Hyperradial lower bounds for the N–N–N trimer, with and without a three-body force

Three point particles, N–N–N (N is a nucleon with a spin-averaged force), are at rest in the continuum with no orbital angular momentum, symmetric in their positions. They have ħ²/2m = 20.735, and the model potential
v(r) = 400 exp(−3.5r)/r − 272 exp(−1.6r)/r.
A three-body term W exp(−(ρ/0.9)²) depends on the hyperradius, ρ² = Σ|rᵢ − R|², where R is the centre of mass. Energies are in MeV and lengths in fm. Bound the ground-state energy E for W = −70, 0 and 20.

Bounds are rounded outwards (lower ones down, upper ones up), with Hall–Post levels rounded down and the K = 0 averages up. Gaps come from the printed numbers.

Pairs. With its coefficients rounded (the levels use them unrounded), an exact identity for the kinetic energy reads 27.65 (p₁₂² + p₁₃² + p₂₃²), with p₁₂ = (p₁ − p₂)/2 and likewise (Hall–Post). The pairs' lowest levels then give E ≥ 3 × (−6.60) = −19.80 for W ≥ 0, and a negative W can be added at its full depth.

The hyperradial bound. At fixed ρ, let U(ρ) be the lowest level of 20.735(ℒ² + 15/4)/ρ² + Σv, where the hyperangular Laplacian ℒ² is K(K + 4) on harmonics of degree K. Replacing that operator by U can only lower H, so E is above the lowest level of −20.735 d²/dρ² + U plus the three-body term. Truncating the harmonics would overestimate U. Instead, the harmonics left out lend their excess kinetic energy to the pairs, a share γ to each. With P the projector on those kept, v becomes the Schur complement [P(v + γ)⁻¹P]⁻¹ − γ, which underestimates U. Any fixed K fails far out. There one cuts a cap around each pair's collisions, with Neumann edges, and solves that pair alone, which holds for all larger ρ too. Below, the average over shapes is an uncertified overestimate of U, and the rest are lower bounds; a dash leaves it to the caps.
ρ | K = 0 average | K ≤ 6 | K ≤ 16 | K ≤ 36 | K ≤ 96 | caps
0.4 | 265.6 | 254.4 | 258.5 | 259.0 | 259.1 | −336.0
0.6 | −24.16 | −31.17 | −28.01 | −27.60 | −27.54 | −336.0
0.9 | −72.90 | −76.66 | −74.40 | −74.05 | −74.00 | −336.0
1.1 | −62.66 | −65.58 | −63.79 | −63.45 | −63.40 | −303.3
1.5 | −37.48 | −40.39 | −39.20 | −38.84 | −38.78 | −161.3
2 | −18.42 | −23.54 | −21.32 | −20.94 | −20.87 | −85.05
2.7 | −6.93 | – | −10.76 | −10.40 | −10.30 | −39.06
4 | −1.01 | – | −5.17 | −4.59 | −4.42 | −13.59
7 | 0.45 | – | – | −2.06 | −1.81 | −3.82
13 | 0.28 | – | – | – | −1.06 | −1.38
34 | 0.06 | – | – | – | – | −0.70
The well's bottom is at least −75.00, near ρ = 0.86. Concavity in v carries the bounds between grid points, and the radial problem uses a fine step function below them, or below the 15/4 term plus Σ min v where that is higher.

Lower bounds on E, each with its gap to the best upper bound (under Results), relative to that bound's size. Except for Hall–Post, a time covers only that row's new bounds on U, without the radial problem:
method | W = −70 | W = 0 | W = 20 | time
Hall–Post | −89.80 (234%) | −19.80 (17%) | −19.80 (33%) | 0.02 s
caps and min v | −192 (614%) | −178 (948%) | −174 (1071%) | 7.1 s
K ≤ 6 | −46.1 (71%) | −42.4 (150%) | −41.7 (181%) | 2.2 s
K ≤ 16 | −27.61 (2.6%) | −17.76 (4.5%) | −15.66 (5.4%) | 2.4 s
K ≤ 36 | −27.24 (1.3%) | −17.33 (2.0%) | −15.20 (2.3%) | 4.4 s
K ≤ 96 | −27.17 (1.0%) | −17.26 (1.6%) | −15.12 (1.7%) | 12 s
At W = 0 the hyperradial bound passes Hall–Post at K ≤ 16.

Temple's bound is not used, as ⟨H²⟩ was not available in closed form. Upper bounds ⟨H⟩ come from sums of correlated Gaussians, each timed from an already tuned start:
W | Gaussians | ⟨H⟩ | time
−70 | 16 | −26.90 | 0.7 s
−70 | 48 | −26.90 | 7.7 s
0 | 16 | −16.99 | 0.9 s
0 | 48 | −16.99 | 7.2 s
20 | 16 | −14.86 | 1 s
20 | 48 | −14.86 | 9.1 s

Results. The deepest pair is in [−0.6254, −0.6253]. For W = −70, −27.17 ≤ E ≤ −26.90 (the trial state's rms ρ is 1.60); a function of ρ alone reaches −25.4. For W = 0, −17.26 ≤ E ≤ −16.99 (the trial state's rms ρ is 1.93); a function of ρ alone reaches −15.2. For W = 20, −15.12 ≤ E ≤ −14.86 (the trial state's rms ρ is 2.04); a function of ρ alone reaches −13.0.